Enclosing the natural occupation numbers of acrylamide

Acrylamide, C₃H₅NO, is the planar all-trans zigzag CH₂–CH–C(O)–NH₂, numbered 1 to 4 in that order, with O5 on C3. Its chain bonds lie in the yz plane at ±30° to +y, with the even atoms towards +z, and all its angles are 120°. It has C1–C2 = 1.34, C2–C3 = 1.50, C3–N4 = 1.36, C3–O5 = 1.22, C–H = 1.09 and N–H = 1.01 Å. Ĥ is the Coulomb Hamiltonian of 6 π electrons (32 more are frozen) in 5 orbitals: π₁² π₂² π₃² of Hartree–Fock (RHF) in cc-pVDZ, and the 2 virtual π combinations closest to the STO-3G space. Its rounded integrals define a finite-basis problem, not the continuum one. Energies are in mEh, with totals counted from E(RHF) = −245.842 Eh. The Fock levels are π₁ −569 (37% on C3), π₂ −407 (61% on N4), π₃ −381 (41% on C2), π₄ 209 (40% on C1) and π₅ 380 (39% on C3). Percentages are uncertified weights of orbitals on atoms and, below, of vectors in excitations i → a of the RHF determinant (only the largest are listed).

ψ is the lowest of 50 ¹A′ states (in Cs), and n₁ ≥ … ≥ n₅ are the eigenvalues of its spin-summed one-electron density matrix. Given sharp floors L under its energy and β under the next level, bound them from the energies E and occupations of trial states φ: the normalized Møller–Plesset wavefunctions through a given order. Bounds are rounded outwards. Widths are taken from the printed bounds; other table entries, intermediate steps and diagnostics use unrounded values.

As an exception, sums of occupations come from their rounded bounds. The margin (±) from Weyl's inequality is rounded up.

The second ¹A′ level (51% π₂ → π₄), rounded down, is β = 316. A verified Cholesky factorization of Ĥ − β plus a rank-one term proves that only ψ lies below it (this step needs the whole matrix, and is not timed below). A converged Temple bound gives L ≈ −45.684. By Eckart, the angle between φ and ψ has sin²θ ≤ (E − L)/(β − L). Half of any orbital's occupation is a probability, sin²α, and no measurement separates two states by more than their angle, so α moves by at most θ. By min–max this holds for each n_k.

Order 2 lies 1.9699 above L, so θ ≤ arcsin √(1.9699/361.684) ≈ 0.07387. Its n₄ = 0.0474 has α = 0.1545, so ψ's lies between 2 sin²(0.1545 − θ) and 2 sin²(0.1545 + θ), in [0.012, 0.103]. Its n₃ = 1.9555 has α = 1.4210, so ψ's lies between 2 sin²(1.4210 − θ) and 2 sin²(1.4210 + θ), in [1.901, 1.989]. Weyl's inequality with the trace distance gives only n₄ = 0.0474 ± 0.148, which does not even prove it positive. The last column divides by the uncertified true n₄ = 0.0735.
φ | dimension | ms to find φ | E − L | θ ≤ | true θ (uncertified) | n₃ of φ | of ψ | n₄ of φ | of ψ | width/n₄
RHF | 1 | <0.1 | 45.7 | 0.364 | 0.24 | 2 | [1.747, 2] | 0 | [0, 0.253] | 3.4
order 1 | 28 | 0.2 | 8.61 | 0.155 | 0.12 | 1.9787 | [1.869, 2] | 0.0234 | [0, 0.136] | 1.9
order 2 | 50 | 0.5 | 1.97 | 0.0739 | 0.057 | 1.9555 | [1.901, 1.989] | 0.0474 | [0.012, 0.103] | 1.2
order 3 | 50 | 0.6 | 0.453 | 0.0354 | 0.027 | 1.9420 | [1.915, 1.964] | 0.0613 | [0.039, 0.089] | 0.68
order 4 | 50 | 0.7 | 0.102 | 0.0168 | 0.013 | 1.9352 | [1.922, 1.947] | 0.0682 | [0.056, 0.081] | 0.34
order 6 | 50 | 0.9 | 0.00523 | 0.00381 | 0.0027 | 1.9309 | [1.9280, 1.9337] | 0.0728 | [0.0699, 0.0757] | 0.079
order 8 | 50 | 1 | 0.000309 | 0.000924 | 0.00069 | 1.9302 | [1.9295, 1.9310] | 0.0735 | [0.0727, 0.0742] | 0.020

With order 8's θ ≤ 0.000924:
occupation | φ's natural orbital | in φ | α | in ψ
n₁ | 51% π₂ | 1.99609 | 1.52654 | [1.99592, 1.99625]
n₂ | 50% π₁ | 1.96447 | 1.43712 | [1.96398, 1.96496]
n₃ | 91% π₃ | 1.93024 | 1.38293 | [1.9295, 1.9310]
n₄ | 89% π₄ | 0.07346 | 0.19284 | [0.0727, 0.0742]
n₅ | 89% π₅ | 0.03574 | 0.13408 | [0.03525, 0.03624]

The weak occupations, from n₄ on, add up to [0.1079, 0.1105], while 6 less the others gives [0.1077, 0.1106]. Between 0.02 and 1.98, a common rule for choosing active orbitals, lie n₂ to n₅, and provably no others. Lowering L by 0.1 would widen n₄ to [0.061, 0.087], by 1 to [0.039, 0.119] and by 10 to [0.001, 0.246].

Varying C3–N4, with new orbitals, order 8 gives:
C3–N4 | E − L | β − L | θ ≤ | n₃ of φ | of ψ | n₄ of φ | of ψ
1.20 Å | 0.000138 | 371 | 0.000611 | 1.9310 (π₃) | [1.93058, 1.93148] | 0.0713 (π₄) | [0.07088, 0.07180]
1.36 Å | 0.000309 | 362 | 0.000924 | 1.9302 (π₃) | [1.9295, 1.9310] | 0.0735 (π₄) | [0.0727, 0.0742]
1.50 Å | 0.000436 | 356 | 0.00111 | 1.9291 (π₃) | [1.9282, 1.9299] | 0.0757 (π₄) | [0.0749, 0.0766]
1.60 Å | 0.000496 | 352 | 0.00119 | 1.9281 (π₃) | [1.9272, 1.9290] | 0.0773 (π₄) | [0.0764, 0.0783]

So n₄ rises at each step up to 1.50 Å.